Lower bounds from spin-reflection positivity for a C₁₀H₁₀ non-Kekulé diradical with one square in the Hubbard model

The molecule is C₁₀H₁₀, with the SMILES [CH2]C(=C)C([CH2])=CC1=CC=C1. Its 10 carbons, numbered in that order, have one π orbital each, and the 10 bonds are 1–2–3, 4–5, 6–7–8–9–10, 2–4, 4–6 and 7–10. The Hamiltonian is H = −t Σ hᵢⱼ + U Σ nᵢ↑nᵢ↓, where hᵢⱼ = Σσ (c†ᵢσ cⱼσ + h.c.) hops along a bond. Here t = 1 and U = 4, so energies are in units of t.

E(M) is the lowest energy of this finite lattice model with 10 π electrons and Sᶻ = M, that is, with total spin at least M. We certify these energies and the spin gap.

Bounds are rounded outwards (lower ones down, upper ones up), unless marked ≈. Differences and percentages come from the printed numbers, and errors marked < are rounded up.

Atoms 1, 3, 4, 7 and 9 form one sublattice, against five in the other, and we start from half the difference, M = 0. Exchange particles and holes for the down spins, with a sign on one sublattice. A state becomes a 252×252 matrix W, indexed by the occupations a of five up electrons and b of five down holes. H acts as L(W) = TW + WT + D∘W, where T is the spinless hopping, ∘ multiplies entries, and D(a, b) = 20 − 4a·b. The cross term is minus a Gram matrix.

Replacing a Hermitian W by |W| can't raise that term and changes no other, so some lowest state has W₀ ⪰ 0 (Lieb). If W ≻ 0 and L(W) ⪰ eW, then E(0) tr(W₀W) = tr(W₀L(W)) ≥ e tr(W₀W). This matrix form of Barta's bound needs only 252×252 factorizations for 63,504 amplitudes. The Hückel levels are ±2.2449, ±1.9103, ±1.0564, ±0.4414 and 0 (twice). W = 1 has L(W) = 2T, so the lowest five give e ≈ 2×(−5.6530) = −11.3060. The best determinant found gives −4.50215 and a converged Lanczos vector −5.30962. Errors below are measured from the latter, as shares of the correlation energy between the two, 0.80747.

The matrix exp(−βT) is a projected spin-density-wave state, and multiplying its entries by exp(−gD), a Gutzwiller factor, keeps it positive. With tr W² = 1 and δ = 10⁻⁷ added to the diagonal, the largest e and the Rayleigh quotient bracket E(0) (a dash is below −100):

β | g = 0 | g = 0.05 | g = 0.1 | g = 0.2 | g = 0.3
0.3 | [−6.9, −4.2] | [−7.4, −3.8] | [−7.9, −3.4] | [−8.8, −2.5] | [−9.5, −1.7]
0.5 | [−17, −4.76] | [−6.5, −4.75] | [−6.6, −4.50] | [−7.7, −3.6] | [−8.7, −2.7]
0.7 | [−51, −4.57] | [−14.1, −4.93] | [−6.09, −4.96] | [−7.0, −4.35] | [−8.0, −3.3]
1.5 | [–, −3.2] | [−41, −4.2] | [−15.0, −4.89] | [−6.9, −5.09] | [−7.2, −4.37]
3 | [–, −2.5] | [−56, −3.6] | [−25, −4.46] | [−12.5, −5.01] | [−10.0, −4.52]
10 | [–, −2.3] | [−70, −3.4] | [−40, −4.2] | [−38, −4.87] | [−42, −4.48]

The best lower bound here, at β = 0.7 and g = 0.1, errs by 97%, and the best upper bound, at β = 1.5 and g = 0.2, by 27%. Lanczos vectors grown from W = 1 needn't be positive, so δ is tuned for their lower bounds.

steps | least eigenvalue of W | δ | E(0) ≥ | error | E(0) ≤ | error
4 | −0.01 | 0.03 | −6.60 | 160% | −4.750 | 69%
8 | −0.006 | 0.03 | −6.33 | 126% | −5.230 | 9.9%
12 | −0.005 | 0.03 | −7.81 | 310% | −5.293 | 2.1%
16 | −2×10⁻⁴ | 0.003 | −6.01 | 87% | −5.3073 | 0.29%
24 | 3×10⁻⁵ | 10⁻⁴ | −5.335 | 3.1% | −5.30961 | 0.0012%
32 | 10⁻⁵ | 10⁻⁵ | −5.321 | 1.4% | −5.30962 | <0.002%

After 86 Lanczos steps, W's eigenvalues begin 0.517, 0.517, 0.208, 0.208 and 0.204. With δ = 10⁻⁹ it proves −5.30963 ≤ E(0) ≤ −5.30962, in 0.6 s. Other sectors go the same way.

M | size of W | free electrons | E(M) ≥ | E(M) ≤ | E(M) − E(M − 1)
0 | 252 | −11.3060 | −5.3097 | −5.3096 | –
1 | 210 | −11.3060 | −5.2785 | −5.2784 | [0.0311, 0.0313]
2 | 120 | −10.4232 | −4.7941 | −4.7940 | [0.4843, 0.4845]
3 | 45 | −8.3104 | −3.8765 | −3.8764 | [0.9175, 0.9177]
4 | 10 | −4.4898 | −2.0384 | −2.0383 | [1.8380, 1.8382]
5 | 1 | 0.0000 | 0.0000 | 0.0000 | [2.0383, 2.0384]

So the ground state is a singlet, and the lowest state of higher spin is 0.0311 to 0.0313 above it, against 0.0000 for free electrons.